Density-matrix bounds for the hydroxymethyl anion (H₂COH⁻) as its C–H bonds stretch, (6e, 6o)

The model geometry is Cs, with these bond lengths in Å: C–O 1.48; C–H1, C–H2 1.13; O–H3 0.97. Angles: H1–C–O 106°, H3–O–C 110°. Dihedral: H1–C–O–H3 53°. From there C–H1 and C–H2 are set to r = 1, 1.13, 1.4, 1.6, 1.9, 2.3 and 2.8 Å, the pieces moving rigidly. At each point H is the Coulomb Hamiltonian of 6 electrons in the 6 natural orbitals of a ¹A′ CASSCF/cc-pVDZ solution, with 6 inner orbitals (5 a′, 1 a″) kept full. This finite model is defined by its integrals in double precision, and its lower bounds say nothing about the continuum.

Orbitals at 1.13 Å (Cs labels; main atomic weights):
1 (a′): σ(C–O, C–H); C 2p 37%, H1/H2 1s 34%
2 (a″): σ(C–H); H1/H2 1s 53%, C 2p 46%
3 (a′): σ(C–O); O 2p 50%, C 2p 31%
4 (a′): σ*(C–O, C–H); C 2s 32%, H1/H2 1s 23%, C 2p 23%
5 (a″): σ*(C–H); C 2p 45%, H1/H2 1s 42%, non-valence 12%
6 (a′): σ*(C–O, C–H); C 2p 53%, H1/H2 1s 22%, non-valence 11%

E(r) is H's lowest singlet eigenvalue, in millihartree (mEh) from −114.336 hartree. The correlation energy will mean its depth below the restricted Hartree–Fock solution of H that is reached from Φ, the closed-shell determinant of these orbitals with most weight in that state. How do the lower bounds hold up along this path, and do MP2 or coupled cluster fall below them?

Energy bounds are rounded outwards (lower ones down, upper ones up), and MP2, CCSD and CCSD(T) energies towards E. The bounds' gaps, and the percentages that follow, come from the printed numbers.

⟨H⟩ is linear in the one- and two-electron density matrices (the moments), so its minimum under conditions that every state obeys is a lower bound, here certified in interval arithmetic. The minimizing moments are called the optimum. With annihilators a, occupations n = a†a and their total N, ⟨B†B⟩ ≥ 0 for any linear combination B of monomials aa (D), a†a† (Q) or a†a (G). For aaa (T1) or a†aa (T2), the three-electron terms cancel in ⟨B†B + BB†⟩ ≥ 0. The moments are spin-invariant, and obey the sum rules ⟨X(N − 6)⟩ = ⟨XS_z⟩ = 0 for X = 1 or a†a.

Full CI gives the trial state Ψ (¹A′), which is numerically exact, so the gaps below are the lower bounds' own slack.
r | natural occupations | weight of Φ | correlation energy | E ≤
1 Å | 1.98 1.98 1.98 0.02 0.02 0.02 | 0.97 | 55.5 | −33.562
1.13 Å | 1.98 1.98 1.98 0.03 0.02 0.02 | 0.97 | 61.5 | −61.784
1.4 Å | 1.97 1.96 1.95 0.05 0.04 0.02 | 0.94 | 75.1 | −33.248
1.6 Å | 1.97 1.93 1.93 0.08 0.06 0.02 | 0.92 | 85.8 | 4.409
1.9 Å | 1.97 1.88 1.87 0.14 0.11 0.03 | 0.87 | 103 | 52.850
2.3 Å | 1.97 1.81 1.78 0.23 0.18 0.03 | 0.79 | 129 | 99.406
2.8 Å | 1.97 1.72 1.63 0.38 0.27 0.03 | 0.68 | 165 | 137.823

Lower bounds, with each gap as a share of the correlation energy:
r | DQ | DQG | DQG+T1 | DQG+T1+T2
1 Å | −165.2 (237%) | −36.52 (5.3%) | −34.082 (0.94%) | −33.609 (0.085%)
1.13 Å | −200.5 (226%) | −65.00 (5.2%) | −62.399 (1.0%) | −61.848 (0.10%)
1.4 Å | −176.8 (191%) | −36.63 (4.5%) | −34.118 (1.2%) | −33.360 (0.15%)
1.6 Å | −136.3 (164%) | 0.92 (4.1%) | 3.263 (1.3%) | 4.260 (0.17%)
1.9 Å | −90.3 (139%) | 48.91 (3.8%) | 51.181 (1.6%) | 52.621 (0.22%)
2.3 Å | −67.3 (129%) | 94.10 (4.1%) | 96.81 (2.0%) | 99.038 (0.29%)
2.8 Å | −87 (136%) | 129.96 (4.8%) | 134.02 (2.3%) | 137.069 (0.46%)
mean seconds | 0.02 | 0.04 | 0.08 | 0.4

Next is the DQG optimum, uncertified. An eigenvalue is the least value of a condition's mean square over B with coefficients of norm 1 (– if above −10⁻⁵).
r | DQG gap | largest difference from Ψ's occupations | T1 eigenvalue | T2 eigenvalue | gap closed by T1
1 Å | 2.958 | 0.0023 | −0.0025 | −0.0033 | 82%
1.13 Å | 3.216 | 0.0032 | −0.0034 | −0.0043 | 81%
1.4 Å | 3.382 | 0.0046 | −0.0051 | −0.0060 | 74%
1.6 Å | 3.489 | 0.0055 | −0.0058 | −0.0073 | 67%
1.9 Å | 3.94 | 0.0095 | −0.0074 | −0.012 | 58%
2.3 Å | 5.306 | 0.017 | −0.0097 | −0.016 | 51%
2.8 Å | 7.863 | 0.023 | −0.021 | −0.036 | 52%

At 1.13 Å, Ψ has the leading weights |222000⟩ 0.966, |112110⟩ 0.0054, |202020⟩ 0.0049 (digits are occupations of that point's natural orbitals, in order). The DQG optimum violates T1, for example on orbitals 1 [σ(C–O, C–H)], 2 [σ(C–H)] and 5 [σ*(C–H)]. Take B₁ = a₅↑a₁↓a₁↑ and B₂ = a₅↑a₂↓a₂↑ (braces are anticommutators).
rounded mean of | Ψ | DQG
{B₁†, B₁} = n₁↑n₁↓n₅↑ + (1−n₁↑)(1−n₁↓)(1−n₅↑) = 1 − n₁↑ − n₁↓ − n₅↑ + n₁↑n₁↓ + n₁↑n₅↑ + n₁↓n₅↑ | 0.0106 | 0.0140
{B₂†, B₂} = n₂↑n₂↓n₅↑ + (1−n₂↑)(1−n₂↓)(1−n₅↑) | 0.0023 | 0.0003
{B₁†, B₂} = [n₅↑ + (1−n₅↑)]a†₁↑a†₁↓a₂↓a₂↑ = a†₁↑a†₁↓a₂↓a₂↑ | 0.0038 | 0.0048
In the last column the cross term's size exceeds the Cauchy–Schwarz limit √(0.0140×0.0003) = 0.0020. For B = B₁ − 2B₂, ⟨B†B + BB†⟩ = 0.0140 + 4×0.0003 − 4×0.0048 = −0.0040, against 0.0046 in Ψ. Alone, this 2×2 block gives E ≥ −64.95, closing 1.6% of the gap.

That optimum also violates T2, for example on orbitals 2 [σ(C–H)], 4 [σ*(C–O, C–H)] and 5 [σ*(C–H)]. Take B₁ = a†₅↓a₄↑a₂↑ and B₂ = a†₄↓a₅↑a₂↑.
rounded mean of | Ψ | DQG
{B₁†, B₁} = n₂↑n₄↑(1−n₅↓) + (1−n₂↑)(1−n₄↑)n₅↓ = n₅↓ + n₂↑n₄↑ − n₂↑n₅↓ − n₄↑n₅↓ | 0.0151 | 0.0150
{B₂†, B₂} = n₂↑(1−n₄↓)n₅↑ + (1−n₂↑)n₄↓(1−n₅↑) | 0.0022 | 0.0002
{B₁†, B₂} = −[n₂↑ + (1−n₂↑)]a†₄↑a†₄↓a₅↓a₅↑ = −a†₄↑a†₄↓a₅↓a₅↑ | −0.0031 | −0.0038
In the last column the cross term's size exceeds the Cauchy–Schwarz limit √(0.0150×0.0002) = 0.0017. For B = B₁ + 3B₂, ⟨B†B + BB†⟩ = 0.0150 + 9×0.0002 − 6×0.0038 = −0.0060, against 0.0163 in Ψ. Alone, this 2×2 block gains next to nothing.

At 2.8 Å, where the DQG gap is largest in mEh, Ψ has the leading weights |222000⟩ 0.683, |211110⟩ 0.127, |220200⟩ 0.091. The DQG optimum violates T1, for example on orbitals 2, 3 [σ(C–H)] and 5 [σ*(C–H)]. Take B₁ = a₅↑a₃↓a₃↑ and B₂ = a₅↑a₂↓a₂↑.
rounded mean of | Ψ | DQG
{B₁†, B₁} = n₃↑n₃↓n₅↑ + (1−n₃↑)(1−n₃↓)(1−n₅↑) = 1 − n₃↑ − n₃↓ − n₅↑ + n₃↑n₃↓ + n₃↑n₅↑ + n₃↓n₅↑ | 0.135 | 0.135
{B₂†, B₂} = n₂↑n₂↓n₅↑ + (1−n₂↑)(1−n₂↓)(1−n₅↑) | 0.025 | 0.012
{B₁†, B₂} = [n₅↑ + (1−n₅↑)]a†₃↑a†₃↓a₂↓a₂↑ = a†₃↑a†₃↓a₂↓a₂↑ | 0.058 | 0.059
In the last column the cross term's size exceeds the Cauchy–Schwarz limit √(0.135×0.012) = 0.040. For B = B₁ − 2B₂, ⟨B†B + BB†⟩ = 0.135 + 4×0.012 − 4×0.059 = −0.053, against 0.003 in Ψ. Alone, this 2×2 block gives E ≥ 130.16, closing 2.5% of the gap.

That optimum also violates T2, for example on orbitals 2 [σ(C–H)] and 4, 5 [σ*(C–H)]. Take B₁ = a†₅↓a₄↑a₂↑ and B₂ = a†₄↓a₅↑a₂↑.
rounded mean of | Ψ | DQG
{B₁†, B₁} = n₂↑n₄↑(1−n₅↓) + (1−n₂↑)(1−n₄↑)n₅↓ = n₅↓ + n₂↑n₄↑ − n₂↑n₅↓ − n₄↑n₅↓ | 0.135 | 0.135
{B₂†, B₂} = n₂↑(1−n₄↓)n₅↑ + (1−n₂↑)n₄↓(1−n₅↑) | 0.025 | 0.011
{B₁†, B₂} = −[n₂↑ + (1−n₂↑)]a†₄↑a†₄↓a₅↓a₅↑ = −a†₄↑a†₄↓a₅↓a₅↑ | −0.055 | −0.058
In the last column the cross term's size exceeds the Cauchy–Schwarz limit √(0.135×0.011) = 0.039. For B = B₁ + 2B₂, ⟨B†B + BB†⟩ = 0.135 + 4×0.011 − 4×0.058 = −0.053, against 0.015 in Ψ. Alone, this 2×2 block gives E ≥ 130.10, closing 1.8% of the gap.

MP2, CCSD (iterated from the CISD amplitudes) and CCSD(T) are floating-point values for the same H, on the restricted Hartree–Fock solution that Φ relaxes to. A value below a lower bound is marked with the first rung that shows it. A ? means that the printed bounds do not decide. Unmarked values lie above E.
r | HOMO–LUMO gap (hartree) | MP2 | CCSD | CCSD(T)
1 Å | 1.20 | −18.9 | −33.383 | −33.515
1.13 Å | 1.07 | −44.6 | −61.54 | −61.727
1.4 Å | 0.79 | −9.3 | −32.83 | −33.187
1.6 Å | 0.65 | 34.5 | 4.93 | 4.407 ?
1.9 Å | 0.50 | 92.5 | 53.34 | 52.51 < DQG+T1+T2
2.3 Å | 0.39 | 149.6 | 99.444 | 97.94 < DQG+T1+T2
2.8 Å | 0.29 | 197.3 | 135.8 < DQG+T1+T2 | 133.0 < DQG+T1
CCSD(T) is below this H's exact energy at 1.9 Å, 2.3 Å and 2.8 Å, at 2.8 Å by at least 137.069 − 133.0 = 4.069 mEh (2.5% of the correlation energy). CCSD is below this H's exact energy at 2.8 Å, by at least 137.069 − 135.8 = 1.269 mEh (0.77% of the correlation energy).

One point's lower bound and another's upper bound enclose E(2.8 Å) − E(1.13 Å), which the trial energies put at 199.607.
conditions | at least | at most | width over that
DQG | 129.96 − (−61.784) = 191.744 | 137.823 − (−65.00) = 202.823 | 5.6%
DQG+T1 | 134.02 − (−61.784) = 195.804 | 137.823 − (−62.399) = 200.222 | 2.2%
DQG+T1+T2 | 137.069 − (−61.784) = 198.853 | 137.823 − (−61.848) = 199.671 | 0.41%
DQG proves that 1.13 Å is the lowest of these points in this orbital space, whereas DQ cannot rule out 1 Å, 1.4 Å, 1.6 Å, 1.9 Å, 2.3 Å or 2.8 Å.